A one-dimensional cluster ABC with contact forces

The real line holds one particle A of mass 4, one particle B of mass 4 and one particle C of mass 5. H = Σpᵢ²/2mᵢ + Σgᵢⱼδ(xᵢ − xⱼ) over three pairs (ħ = 1), where g(AB) = −3, g(AC) = 1 and g(BC) = −4. Is ABC stable, and where is the bottom E of its spectrum?

Decimal bounds, including those on the margin of stability, are rounded outwards (lower ones down, upper ones up). Percentages come from the printed bounds.

A pair of reduced mass μ has the cusp exp(−κ|x|), with κ = −μg: κ(AB) = 3 × 2 = 6, κ(AC) = −1 × 20/9 = −20/9 and κ(BC) = 4 × 20/9 = 80/9. So AB is bound at −½ × 6 × 3 = −9 and BC is bound at −½ × 80/9 × 4 = −160/9.

Hall–Post: the internal kinetic energy is the sum of the pairs' relative ones with weights (mᵢ + mⱼ)/13, and each weight divides that pair's energy. Dropping the AC repulsion leaves E ≥ −9/(8/13) − (160/9)/(9/13) = −26117/648 ≥ −40.3041.

Barta: E is at least the least Hψ/ψ of any positive ψ. The product ψ of the three cusps cancels every δ, and decays in each gap at the rate a = Σκ of the pairs spanning it. With vᵢ = −∂ᵢ ln ψ/mᵢ, the three orderings up to reflection have
ordering | a | v | Hψ/ψ = −Σ½mv² | probability
ABC | 34/9, 20/3 | −17/18, −13/18, 4/3 | −289/162 − 169/162 − 40/9 = −589/81 | 67/114
ACB | 34/9, 134/9 | −17/18, −20/9, 67/18 | −289/162 − 1000/81 − 4489/162 = −3389/81 | 5/19
BAC | 134/9, 20/3 | −67/18, 37/18, 4/3 | −4489/162 − 1369/162 − 40/9 = −3289/81 | 17/114
The least value, in ACB, proves E ≥ −3389/81 ≥ −41.8396. The probabilities go as 1/Πa, and averaging gives E ≤ −3649/171 ≤ −21.3391.

The v need not be a gradient. Squaring ∂ᵢ + mᵢvᵢ proves E ≥ −max Σ½mv² whenever the separation speeds of two neighbours, before and after their exchange, add up to at least −2g: 6 for AB, −2 for AC and 8 for BC. The optimum rounds to this, with v reversed and negated in mirror images.
ordering | v | Σ½mv²
ABC | −2.14, −0.91, 2.44 | 25.6994
ACB | −0.75, −1.74, 2.91 | 25.6302
BAC | −2.91, 1.86, 0.85 | 25.66165
In ACB, for instance, AC has −0.99 − 1.01 = −2 with CAB and CB has 4.65 + 3.35 = 8 with ABC. Hence E ≥ −25.6994.

For an upper bound, let the rate in a gap depend freely on the two groups that it separates: a = 5.6 for A–BC, 13.4 for B–AC and 9.1 for C–AB.
ordering | probability | v | Σ½mv² | contacts Σga
ABC | 0.4769 | −1.4, −0.875, 1.82 | 13.73 | −16.8 − 36.4 = −53.2
ACB | 0.3238 | −1.4, −1.56, 3.35 | 32.45 | 5.6 − 53.6 = −48
BAC | 0.1993 | −3.35, 1.075, 1.82 | 33.04 | −40.2 + 9.1 = −31.1
The unrounded entries give E ≤ −23.4709, and sums of 3, 8 and 24 such functions give −23.7774, −24.0701 and −24.1139 (0.66 s).

Against E ≤ −24.1139, relative gaps are 67% for Hall–Post, 74% for Barta and 6.4% for the unrounded v, whose bound is −25.6634 (9 ms). Dropping the AC repulsion lowers that to −28.746. Uncertified, the optimum's multipliers (and the trial state) give probability 0.360 (0.440) to ABC, 0.376 (0.344) to ACB and 0.264 (0.216) to BAC, while ⟨δ⟩ is 6.16 (5.57) for AB, 2.24 (3.28) for AC and 8.77 (8.70) for BC.

Thresholds are −160/9 for A + BC, −9 for C + AB and 0 for B + AC. So ABC is stable, by at least 6.3361 and at most 7.8857, against A + BC.